Rydberg blockade on an 11-site patch of the kagome lattice, at detuning Δ = 1

11 atoms sit on a triangular grid of spacing 1 (dots are empty):
 1   .   2   .   3   .
   4   5   6   7   8
 .   9   .  10   .  11
A radius of 2.3 blockades 34 pairs. No such pair may be doubly excited. In units of half the Rabi frequency, H = −Σ σˣᵢ − Δk on the allowed configurations, where k counts excited atoms and Δ = 1. Bound the lowest energy E₀.

Bounds, including those on Hψ/ψ, ⟨k⟩ and the cliques' levels, are rounded outwards (lower ones down, upper ones up). Widths come from the printed bounds.

Keeping the blockade only inside the cliques {1}, {2,4,5,6,9}, {3,7,8,10,11} enlarges the space, which can only lower the energy. Each clique is then a superatom whose drive grows as √size, with lowest level −(1 + √(1 + 4×5))/2 > −2.792 and −(1 + √(1 + 4×1))/2 > −1.619, so E₀ ≥ −2×2.792 − 1.619 = −7.203.

Off-diagonal elements are ≤ 0, so E₀ ≥ min Hψ/ψ for any ψ > 0 (Barta). The N(k) configurations with k excitations leave at most F(k) atoms free to be excited. Take ψ = 0.67ᵏ. Then Hψ/ψ (last column) is lowest for an excited set that leaves the most free:
k | N | such a set | its free atoms | F | −k/0.67 − k − 0.67F ≥
0 | 1 | {} | {1…11} | 11 | −7.37
1 | 11 | {1} | {3,6,7,8,10,11} | 6 | −6.52
2 | 21 | {1,6} | {11} | 1 | −5.66
3 | 1 | {1,6,11} | {} | 0 | −7.48
So this ψ gives E₀ ≥ −7.48. From above, ψ = 0.55ᵏ weights the rows by N×0.3025ᵏ ≈ 1, 3.33, 1.92, 0.0277. The unrounded weights give ⟨k⟩ ≥ 1.155, so E₀ ≤ −(1 + 2/0.55)⟨k⟩ ≤ −5.35.

Now let ψ be any function of k. Barta gives E₀ ≥ −6.3 if every ratio r(k) = ψ(k+1)/ψ(k) has F(k)r(k) ≤ 6.3 − k − k/r(k−1). Rounding each down:
  r(0) = 6.3/11 → 0.572
  r(1) = (6.3 − 1 − 1/0.572)/6 → 0.591
  r(2) = (6.3 − 2 − 2/0.591)/1 → 0.915
and finally 6.3 − 3 − 3/0.915 ≈ 0.021 ≥ 0. This is a tridiagonal eigenproblem with squared off-diagonals (k+1)F(k) = 11, 12, 3. Rayleigh's upper bound replaces F(k) by its mean (k+1)N(k+1)/N(k), giving 11, 2²×21/11 ≈ 7.64, 3²×1/21 ≈ 0.429.

Or each excited atom brings its own factor:
atoms | neighbours | factor | true occupation ≈
1, 11 | 1: {2,4,5,9} | 0.89 | 0.31
4, 8 | 4: {1,2,5,6,9} | 0.46 | 0.11
3, 9 | 3: {2,6,7,8,10,11} | 0.46 | 0.08
5, 7 | 5: {1,2,4,6,7,9,10} | 0.46 | 0.06
2, 10 | 2: {1,3…7,9,10} | 0.46 | 0.04
6 | 6: {2,3,4,5,7,8,9,10} | 0.89 | 0.17
Of the 34 configurations, none is worse than the first of these three:
  {1,6,11} excited, none free: −3 − 3/0.89 ≥ −6.371
  none excited, all free: −3×0.89 − 8×0.46 ≥ −6.350
  {4,7} excited, none free: −2 − 2/0.46 ≥ −6.348
So E₀ ≥ −6.371, against −7.48 with one factor.

Barta's and Rayleigh's bounds, each optimized separately, with parameters counted after symmetry and widths relative to the 2.5495 that driving provably gains below −3:
  ψ(k), from the two tridiagonal eigenvalues (3 parameters): [−6.2943, −5.4034], 35%
  a factor per excited atom (6 parameters): [−6.3556, −5.4932], 34%
  × a function of k (8 parameters): [−5.8715, −5.5222], 14%
  × a factor per free atom (13 parameters): [−5.6045, −5.5476], 2.2%
  × pair factors at distance 2 in the blockade graph (18 parameters): [−5.5749, −5.5478], 1.1%
  eigenvector (all 34 configurations): [−5.5496, −5.5495]

Elsewhere ψ(k) gives [−2.21, −2.07] at Δ = −4, [−4.97, −4.33] at Δ = 0, [−8.04, −6.85] at Δ = 2 and [−60.16, −60.02] at Δ = 20. For large Δ the ends approach −3Δ − 3/Δ and −3Δ − 0.429/Δ.